Counting the levels of a Coulomb potential with an exponential core

In the continuum in three dimensions, H = −½∇² + V(r) in atomic units, with V(r) = −1/r + 0.5e^(−2r). For E = −0.01, −0.02 and −0.04, limit the number N(ℓ) of levels below E with angular momentum ℓ, and the total Σ(2ℓ + 1)N(ℓ).

Limits and their constants are rounded outwards to the digits shown (lower ones down, upper ones up), before being turned into whole counts; bounds on q may have an extra margin. The tables' limits and the percentages come from the printed numbers.

In t = ln r, N(ℓ) counts the levels of −d²/dt² − q below −λ², where λ = ℓ + ½ and q = r²(E − V)/0.5. At E = −0.01, q = 2r − 0.02r² − r²e^(−2r), which peaks at r ≈ 50 and vanishes at 100. As q ≤ 50.01 ≤ 7.5², only ℓ ≤ 6 can count (Hardy). Each nodal interval needs its own share of ∫q₊^p dt, where q₊ = max(q, 0) (Bargmann for p = 1, otherwise Glaser–Martin–Grosse–Thirring):
∫q₊ dt ≈ 99.750, times 1/2, gives N ≤ 49.88/λ
∫q₊² dt ≈ 3332.4, times 3/16, gives N ≤ 624.9/λ³
∫q₊⁴ dt ≈ 5714300, times 945/8192, gives N ≤ 659200/λ⁷
∫√q₊ dt ≈ 22.1013, times 2/π, gives N ≤ 14.08, as V is monotonic (Calogero–Cohn)
Solvable wells in t, with y ∝ r^b, give both limits. Morse's c + A(2y − y²) has ⌈(√A − √(λ² − c))/|b| − ½⌉ levels. A negative count means none. Interval arithmetic proves:
(a) Aimed at ℓ = 0, y = r/50 allows q ≥ −0.14 + 50(2y − y²), so N ≥ ⌈6.571 − √(λ² + 0.14)⌉.
(b) Aimed at ℓ = 0, y = r/50 allows q ≤ 50(2y − y²), so N ≤ ⌈6.572 − λ⌉.
The table has the three integral limits that depend on λ, which are to be rounded down, and the lettered ones, which are to be rounded up. Then come the range that all the limits prove, Calogero and Cohn's included, and the true N from a validated node count.
ℓ | p=1 | p=2 | p=4 | (a) | (b) | proved | N
0 | 99.8 | 5000 | 84400000 | 5.94 | 6.08 | 6–7 | 7
1 | 33.3 | 186 | 38600 | 5.02 | 5.08 | 6 | 6
2 | 19.96 | 39.994 | 1090 | 4.04 | 4.08 | 5 | 5
3 | 14.3 | 14.6 | 103 | 3.05 | 3.08 | 4 | 4
4 | 11.1 | 6.86 | 17.7 | 2.05 | 2.08 | 3 | 3
5 | 9.07 | 3.76 | 4.33 | 1.05 | 1.08 | 2 | 2
6 | 7.68 | 2.28 | 1.35 | 0.06 | 0.08 | 1 | 1
The total, 140, is bracketed by 6 + 18 + 25 + 28 + 27 + 22 + 13 = 139 and 7 + 18 + 25 + 28 + 27 + 22 + 13 = 140. For ℓ ≤ 6, Bargmann alone allows 680, and all the integrals 324. Numerically, as λ rises from ½, N drops at λ ≈ 0.52, 1.56, 2.57, 3.57, 4.57, 5.57 and 6.57. These have Σλ ≈ 24.93 and Σλ³ ≈ 618.3, which are 50% and 99% of their Lieb–Thirring limits, 49.88 and 624.9.

At E = −0.02, q = 2r − 0.04r² − r²e^(−2r), which peaks at r ≈ 25 and vanishes at 50.0. As q ≤ 25 ≤ 5.5², only ℓ ≤ 4 can count. The integrals are about 49.750, 832.39, 357120 and 15.594, so N ≤ 24.88/λ, 156.1/λ³, 41200/λ⁷ and 9.93.
(a) Aimed at ℓ = 0, y = r/25 allows q ≥ −0.14 + 25(2y − y²), so N ≥ ⌈4.500 − √(λ² + 0.14)⌉.
(b) Aimed at ℓ = 0, y = r/25 allows q ≤ 25(2y − y²), so N ≤ ⌈4.500 − λ⌉.
ℓ | p=1 | p=2 | p=4 | (a) | (b) | proved | N
0 | 49.8 | 1250 | 5280000 | 3.87 | 4.00 | 4 | 4
1 | 16.6 | 46.3 | 2420 | 2.95 | 3.00 | 3 | 3
2 | 9.96 | 9.991 | 67.6 | 1.97 | 2.00 | 2 | 2
3 | 7.11 | 3.65 | 6.41 | 0.98 | 1.00 | 1 | 1
4 | 5.53 | 1.72 | 1.11 | −0.02 | 0.00 | 0 | 0
The total is exactly 4 + 9 + 10 + 7 = 30.

At E = −0.04, q = 2r − 0.08r² − r²e^(−2r), which peaks at r ≈ 12 and vanishes at 25.0. As q ≤ 12.5 ≤ 4.5², only ℓ ≤ 3 can count. The integrals are about 24.750, 207.42, 22304 and 10.993, so N ≤ 12.38/λ, 38.90/λ³, 2573/λ⁷ and 6.999.
(a) Aimed at ℓ = 0, y = r/12 allows q ≥ −0.14 + 12(2y − y²), so N ≥ ⌈2.964 − √(λ² + 0.14)⌉.
(b) Aimed at ℓ = 0, y = r/14 allows q ≤ 14(2y − y²), so N ≤ ⌈3.242 − λ⌉.
ℓ | p=1 | p=2 | p=4 | (a) | (b) | proved | N
0 | 24.8 | 312 | 330000 | 2.33 | 2.75 | 3 | 3
1 | 8.26 | 11.6 | 151 | 1.41 | 1.75 | 2 | 2
2 | 4.96 | 2.49 | 4.22 | 0.43 | 0.75 | 1 | 1
3 | 3.54 | 0.91 | 0.40 | −0.56 | −0.25 | 0 | 0
The total is exactly 3 + 6 + 5 = 14.